The best order of 8 unequal inverse-square repellers on a ring

8 classical particles move on a circle of radius 1: 4 of kind A (charge q = 1), 2 of kind B (charge q = 2) and 2 of kind C (charge q = 6). A pair at chord distance r adds qq′/r². Find the order in the ground state, and enclose its energy E₀.

Bounds, including the cost of other orders, are rounded outwards (lower ones down, upper ones up), and the closest rival's energy down and its slack up. Percentages come from the printed bounds.

Clusters first. Each pair is best off diametrically opposite, which gives AA 6 × 0.25, AB 8 × 0.5, AC 8 × 1.5, BB 1 × 1, BC 4 × 3, CC 1 × 9. So E₀ ≥ 39.5. The sum of a triple's three such pair energies has the minimum (certified as below) AAA 1.000 (×4), AAB 1.640 (×12), AAC 4.000 (×12), ABB 2.618 (×4), ABC 6.204 (×16), ACC 14.374 (×4), BBC 9.000 (×2), BCC 19.117 (×2). Each pair lies in 6 triples, and dividing the total by 6 gives E₀ ≥ 49.19. The 70 clusters of 4, divided by 15, give 58.51. The 56 clusters of 5, divided by 20, give 68.07.

In a fixed cyclic order a pair's angle θ stays between 0 and 2π, and with r = 2 sin(θ/2) its energy has a second derivative of at least (1/8)qq′. Under shifts δ with Σqδ = 0, the pairs' Taylor terms ½ × (1/8)qq′(δ − δ′)² add up to (5/4)Σqδ², as Σq = 20. So trial angles with net torques G (per radian) bound their whole order by E ≥ E_trial − Σ (1/5)G²/q. Take ABACABAC at 0, 37.5, 75, 127.5, 180, 217.5, 255, 307.5 degrees. For each later particle, a row gives the distance, the pair energy and the torque on that particle, each calculated from the angles.
A₁ | 0.643, 4.83918, 14.256 | 1.218, 0.6746, 0.879 | 1.794, 1.86479, 0.92 | 2, 0.25, 0 | 1.894, 0.55761, −0.189 | 1.587, 0.3972, −0.305 | 0.885, 7.66796, −15.549
B₂ | 0.643, 4.83918, 14.256 | 1.414, 6, 6 | 1.894, 0.55761, 0.189 | 2, 1, 0 | 1.894, 0.55761, −0.189 | 1.414, 6, −6
A₃ | 0.885, 7.66796, 15.549 | 1.587, 0.3972, 0.305 | 1.894, 0.55761, 0.189 | 2, 0.25, 0 | 1.794, 1.86479, −0.92
C₄ | 0.885, 7.66796, 15.549 | 1.414, 6, 6 | 1.794, 1.86479, 0.92 | 2, 9, 0
A₅ | 0.643, 4.83918, 14.256 | 1.218, 0.6746, 0.879 | 1.794, 1.86479, 0.92
B₆ | 0.643, 4.83918, 14.256 | 1.414, 6, 6
A₇ | 0.885, 7.66796, 15.549
particle | G | slack
A₁ | −0.012 | 2.9×10⁻⁵
B₂ | 0 | 0
A₃ | 0.012 | 2.9×10⁻⁵
C₄ | 0 | 0
A₅ | −0.012 | 2.9×10⁻⁵
B₆ | 0 | 0
A₇ | 0.012 | 2.9×10⁻⁵
C₈ | 0 | 0
The rows' pair energies sum to 16.25134 + 18.9544 + 10.73756 + 24.53275 + 7.37857 + 10.83918 + 7.66796. The minimum for ABACABAC is therefore in [96.3616, 96.3618].

trial for ABACABAC | lower | upper | gap/E₀
equal spacing | −105 | 101 | 214%
equilibrium rounded to 5° | 66 | 97 | 32%
equilibrium rounded to 1° | 95.2 | 96.4 | 1.2%
equilibrium rounded to 0.1° | 96.36163 | 96.36175 | 0.00012%
Measured from the final upper bound, the cluster bounds leave 59%, 49%, 39% and 29%.

The closest rival, AACABBAC, taken at 0, 31.4, 84, 136.4, 173.8, 217.7, 255, 307.4, has the torques −0.055, 0.056, 0.013, −0.003, −0.028, −0.12, 0.124, 0.013, so it can't go below its energy less its slack, 96.483 − 0.006 = 96.477. Certifying all 33 orders (up to rotation and reflection) at their equilibria, in interval arithmetic, took 0.06 s. The table has the lowest 14 and the highest two.
rank | order | spacings, each to the nearest degree | E, at least
1 | ABACABAC | 38, 38, 52, 52, 38, 38, 52, 52 | 96.36173
2 | AACABBAC | 31, 53, 52, 37, 44, 37, 52, 53 | 96.483
3 | AABCABAC | 30, 37, 61, 52, 37, 37, 52, 52 | 96.778
4 | AACABABC | 31, 53, 52, 37, 36, 37, 61, 53 | 96.852
5 | AABACABC | 30, 36, 37, 52, 53, 38, 62, 52 | 96.895
6 | AAACABBC | 30, 30, 52, 52, 37, 45, 62, 52 | 96.897
7 | AABACBAC | 30, 36, 37, 52, 62, 38, 53, 52 | 96.897
8 | AABBCAAC | 30, 36, 44, 62, 53, 31, 52, 51 | 96.963
9 | ABABACAC | 37, 36, 36, 37, 52, 55, 55, 52 | 96.984
10 | AABBACAC | 30, 36, 43, 37, 52, 55, 55, 52 | 97.033
11 | AABCAABC | 30, 37, 61, 52, 30, 37, 61, 52 | 97.192
12 | AABCBAAC | 30, 37, 61, 61, 37, 30, 52, 52 | 97.199
13 | AAACBABC | 30, 30, 52, 61, 37, 37, 61, 52 | 97.204
14 | AABCAACB | 29, 36, 61, 52, 31, 52, 61, 36 | 97.38
32 | AAAABBCC | 29, 28, 28, 35, 44, 61, 83, 51 | 99.62
33 | AAAABCCB | 28, 28, 28, 35, 61, 83, 61, 35 | 100.16
The first equilibrium's energy is at most 96.36174. So 96.36173 ≤ E₀ ≤ 96.36174, and the ground state is ABACABAC. Any inequivalent order costs at least 0.12 more, about 0.12% of E₀.